The Hartree–Fock weight in [OCHCHO]⁻, from energy moments

C₂H₂O₂⁻ is the planar all-trans zigzag O–CH–CH–O, numbered 1 to 4 in that order. Its chain bonds lie in the yz plane at ±30° to +y, with the even atoms towards +z, and all its angles are 120°. Its bonds, and their symmetric copies, are O1–C2 = 1.27, C2–C3 = 1.43 and C–H = 1.09 Å. Ĥ is the Coulomb Hamiltonian of 5 π electrons (26 more are frozen) in 4 orbitals: π₁² π₂² π₃¹ of Hartree–Fock (ROHF) in cc-pVDZ, and the virtual π combination closest to the STO-3G space. Its rounded integrals define a finite-basis problem, not the continuum one. Energies are in mEh, with totals counted from E(ROHF) = −226.592 Eh. The spin-averaged Fock levels are π₁ −311, π₂ −237 (40% each on O1 and O4), π₃ 146 and π₄ 558 (40% each on C2 and C3). Percentages are uncertified weights of orbitals on atoms and, below, of vectors in excitations i → a of the ROHF determinant (only the largest are listed).

ψ is the lowest of 10 ²Au states (in C₂h), with energy E₀. Bound w = |⟨Φ|ψ⟩|², for the ROHF determinant Φ, from its Lanczos coefficients a_k (diagonal) and b_k, which encode its energy moments, and a sharp floor under the second level. Bounds are rounded outwards. Widths are taken from the printed bounds; other table entries, intermediate steps and diagnostics use unrounded values.

As exceptions, (V/D)², the share of the variance and the share of the slack come from the printed numbers.

The second ²Au level (84% π₁ → π₃), rounded down, is β = 247. A verified Cholesky factorization of Ĥ − β plus a rank-one term proves that only ψ lies below it (this step needs the whole matrix, and is not timed below). So w is Φ's whole weight below 247. These are the heaviest excitations in ψ, each with the norm V and mean energy D of its part of ĤΦ, and the first-order weight (V/D)² (all uncertified):
excitation | coupling V | energy D | (V/D)² | weight in ψ
π₂ → π₄ | 65 | 654 | 0.0099 | 0.0082
π₁ π₂ → π₃ π₄ | 91 | 1008 | 0.0082 | 0.0082
π₁² → π₄² | 68 | 1174 | 0.0034 | 0.0037
π₂² → π₄² | 62 | 1153 | 0.0029 | 0.0037
π₁ → π₃ | 0 | – | 0 | 0.0037

Their V² make up 98% of the variance, b₁² = 146.41². With a₁ = 0, Cantelli's inequality gives w ≥ 247²/(247² + 146.41²) ≈ 0.739. Next, a₂ = 992.69, so the Ritz values are 496.345 ∓ √(496.345² + 146.41²) = −21.14 and 1013.83. As E₀ is below the first, averaging (Ĥ − 1013.83)² in Φ gives w ≤ (146.41² + 1013.83²)/1034.97² ≈ 0.980 (Gauss). For the other side, the pivots of the Lanczos matrix minus β start from d₁ = −247, with d₂ = 992.69 − 247 + 146.41²/247 = 832.5. Closing the chain with a* = β + b₂²/d₂ = 247 + 190.49²/832.5 = 290.6 makes β an eigenvalue, with the levels −23.8, 247 and 1060.1 (Gauss–Radau) and the lowest eigenvector (1, −0.1625, 0.0985). No spectrum with these moments has less weight below β (Chebyshev–Markov–Stieltjes), so w ≥ 1/(1 + 0.1625² + 0.0985²) ≈ 0.965.

Repeating this for 6 steps (0.2 ms to find a_k and b_k), the lowest levels also enclose E₀ (Lehmann, Ritz). The last column uses the uncertified w = 0.97150:
k | a_k | b_k | d_k | a* | E₀ ≥ | E₀ ≤ | w ≥ | w ≤ | width/(1 − w)
1 | 0 | 146 | −247 | 160 | −86.8 | 0 | 0.739 | 1 | 9.2
2 | 993 | 190 | 832 | 291 | −23.8 | −21.1 | 0.965 | 0.980 | 0.53
3 | 655 | 448 | 365 | 798 | −23.01 | −22.29 | 0.9700 | 0.9756 | 0.20
4 | 1078 | 269 | 279 | 506 | −22.848 | −22.752 | 0.9713 | 0.9725 | 0.042
5 | 654 | 298 | 148 | 846 | −22.839 | −22.823 | 0.97149 | 0.97172 | 0.0081
6 | 936 | 305 | 90 | 1276 | −22.8379 | −22.8365 | 0.971501 | 0.971524 | 0.00081

At k = 3, 27% of the slack is in the lower bound, whose spectrum puts 0.011 at 247. The true second level has 0.0070, and the heaviest excited levels have 0.0070 at 247 (84% π₁ → π₃), 0.0034 at 472 (83% π₂ → π₄) and 0.013 at 1055 (65% π₁ π₂ → π₃ π₄), uncertified. Lowering β to 112 or 31 would leave w ≥ 0.956 or 0.883. Knowing E₀ = −22.84 would give Eckart's w ≥ 247/269.84 ≈ 0.915, and Gordon's w ≤ 1/(1 + (22.84/146.41)²) ≈ 0.977, and then [0.9702, 0.9725] at k = 2, [0.97124, 0.97170] at k = 3 and [0.971491, 0.971523] at k = 4.

Varying O1–C2, with new orbitals each time:
O1–C2 | b₁ | a₂ | b₂ | β | w ≥ (Cantelli) | w at k = 2 | w later | heaviest excitation
1.10 Å | 148 | 1199 | 219 | 352 | 0.849 | [0.9777, 0.9854] | [0.9806, 0.9833] at k = 3 | 0.60% π₂ → π₄
1.27 Å | 146 | 993 | 190 | 247 | 0.739 | [0.965, 0.980] | [0.9713, 0.9725] at k = 4 | 0.82% π₂ → π₄
1.40 Å | 143 | 896 | 187 | 190 | 0.637 | [0.951, 0.977] | [0.9634, 0.9659] at k = 4 | 0.95% π₂ → π₄
1.50 Å | 139 | 849 | 191 | 156 | 0.556 | [0.939, 0.976] | [0.9579, 0.9622] at k = 4 | 0.98% π₁ π₂ → π₃ π₄

So w falls at each step from 1.10 Å to 1.50 Å.